Ground-state bootstrap of a double well coupled to three harmonic modes

On the whole of ℝ⁴, with ħ = 1, H = ½(p_x² + p_y² + p_z² + p_w²) + V and
  V = 0.25(x² − 2)² + 0.5(y − x)² + 0.25(z − y)² + 2(w − x²/4)².
Bound the ground energy E₀ on both sides.

Bounds, including derived ones, are rounded outwards (lower ones down, upper ones up). Widths and growth factors come from the printed numbers, and keep two significant digits.

Expanded, V = 0.375x⁴ − x²w − 0.5x² − xy + 0.75y² − 0.5yz + 0.25z² + 2w² + 1. The ground state is invariant under (x, y, z) → (−x, −y, −z). The partial derivatives of V are
  V_x = 1.5x³ − 2xw − x − y
  V_y = −x + 1.5y − 0.5z
  V_z = −0.5y + 0.5z
  V_w = −x² + 4w
Stationarity, ⟨[H, O]⟩ = 0, gives
  O = xp_x: ⟨p_x²⟩ = 1.5⟨x⁴⟩ − 2⟨x²w⟩ − ⟨x²⟩ − ⟨xy⟩
  O = yp_y: ⟨p_y²⟩ = −⟨xy⟩ + 1.5⟨y²⟩ − 0.5⟨yz⟩
  O = zp_z: ⟨p_z²⟩ = −0.5⟨yz⟩ + 0.5⟨z²⟩
  O = wp_w: ⟨p_w²⟩ = −⟨x²w⟩ + 4⟨w²⟩
  O = p_w: −⟨x²⟩ + 4⟨w⟩ = 0
  O = xp_y − yp_x: −1.5⟨x³y⟩ + 2⟨xyw⟩ − ⟨x²⟩ + 2.5⟨xy⟩ − 0.5⟨xz⟩ + ⟨y²⟩ = 0
So E₀ = ⟨ε⟩, with ε = 1.125x⁴ − 2.5x²w − x² − 2xy + 1.5y² − yz + 0.5z² + 4w² + 1.

Every state has ⟨O†O⟩ ≥ 0, and the ground state also has ⟨O†[H, O]⟩ ≥ 0, as O cannot lower its energy. For O = ∂_x + W, with a polynomial W, these are ⟨P⟩ ≥ 0 and ⟨N⟩ ≥ 0, where
  P = xV_x + W² − W_x, N = ½V_xx − 2WV_x + 0.5|∇W|², and likewise in the other variables.

From below:
  O = ∂_x + 0.78x − 0.54y − 0.14z: P₁ = 1.5x⁴ − 2x²w − 0.3916x² − 1.8424xy − 0.2184xz + 0.2916y² + 0.1512yz + 0.0196z² − 0.78
  O = ∂_y − 0.54x + 0.97y − 0.34z: P₂ = 0.2916x² − 2.0476xy + 0.3672xz + 2.4409y² − 1.1596yz + 0.1156z² − 0.97
  O = ∂_z − 0.14x − 0.34y + 0.56z: P₃ = 0.0196x² + 0.0952xy − 0.1568xz + 0.1156y² − 0.8808yz + 0.8136z² − 0.56
  O = ∂_w + 1.9w − 0.48x²: P₄ = 0.2304x⁴ − 2.824x²w + 7.61w² − 1.9
  ε − 0.5P₁ − 0.5P₂ − 0.5P₃ − 0.5P₄ = 0.2598x⁴ − 0.088x²w − 0.9598x² − 0.1026xy + 0.004xz + 0.07595y² − 0.0554yz + 0.0256z² + 0.195w² + 3.105
This equals 2.05 + Σ vᵀGv, where the positive pivots of G's Gaussian elimination show that it is a sum of squares:
  v = (w, x², 1), G = [0.195, −0.044, 0; −0.044, 0.2598, −0.5069; 0, −0.5069, 1.055], pivots ≈ 0.20, 0.25, 0.027
  v = (z, y, x), G = [0.0256, −0.0277, 0.002; −0.0277, 0.07595, −0.0513; 0.002, −0.0513, 0.054], pivots ≈ 0.026, 0.046, 0.0013
Hence E₀ ≥ 2.05.

Give weight 1 to x and weight 2 to y, z, w and each momentum. Both conditions, for all O up to a total weight, and stationarity, for products of two such O, form a semidefinite program in the moments. Its least and greatest ⟨H⟩ bound E₀, and its duals are checked exactly. The width between the bounds is relative to the zero-point energy, E₀ − min V ≈ 2.86.

constraints | free moments | lower | upper | width | seconds
⟨V⟩ with position moments only | 10 | 0 | none | — | 0.01
weight 2, without ⟨O†[H, O]⟩ ≥ 0 | 8 | 2.19 | none | — | 0.02
weight 2 (10 operators) | 8 | 2.19 | 3.08 | 0.31 | 0.04
weight 3 (18 operators) | 24 | 2.799 | 3.01 | 0.074 | 0.07
weight 4 (54 operators) | 66 | 2.85992 | 2.8642 | 0.0015 | 1
weight 5 (90 operators) | 176 | 2.8600911 | 2.860130 | 1.4×10⁻⁵ | 11

Trial states give E₀ ≤ 3.12 (Hartree product) and E₀ ≤ 2.8600993 (26 oscillator states a variable). The bootstrap's upper bound passes the first at weight 2.

With constraints left out at weight 4, each bound's distance from the opposite end of the best interval, [2.8600911, 2.8600993], grows by the factor in brackets:

restriction | lower | upper
no O above weight 2 mixes variables | 2.809 (×280) | 2.97 (×27)
⟨O†O⟩ only without momenta | 2.42 (×2500) | 2.910 (×12)
no O of weight 4 acts on y | 2.8575 (×14) | 2.892 (×7.8)
no O of weight 4 acts on z | 2.8581 (×11) | 2.886 (×6.3)
no O of weight 4 acts on w | 2.8564 (×21) | 2.897 (×9.0)

The same constraints bound other means. The further columns are uncertified.

mean of | certified at weight 4 | a loose optimum at weight 2, without ⟨O†[H, O]⟩ ≥ 0 | Hartree product state
w | [0.2733, 0.2771] | 0.51 | 0.30
x² | [1.093, 1.109] | 2.03 | 1.20
y² | [1.164, 1.190] | 2.00 | 1.29
z² | [1.440, 1.472] | 2.23 | 1.59
w² | [0.3567, 0.3591] | 0.51 | 0.34
xy | [0.799, 0.820] | 1.67 | 0.88
z²w² | [0.560, 0.577] | not fixed | 0.54
y²w² | [0.481, 0.495] | not fixed | 0.44
x⁴ | [2.342, 2.388] | 4.11 | 2.46

The covariance of x and y is in [0.799, 0.820], so they are correlated. O = x + 0.77y + 0.83z + 0.12xw − 0.1x³ has zero mean, ⟨O[H, O]⟩ ≤ 0.9451 and ⟨O²⟩ ≥ 5.5492, so E₁ − E₀ ≤ 0.171 (diagonalization gives 0.157). The variance of w is at least 0.279, so the dipole sum rule makes its polarizability at least 4 × 0.279² ≥ 0.311.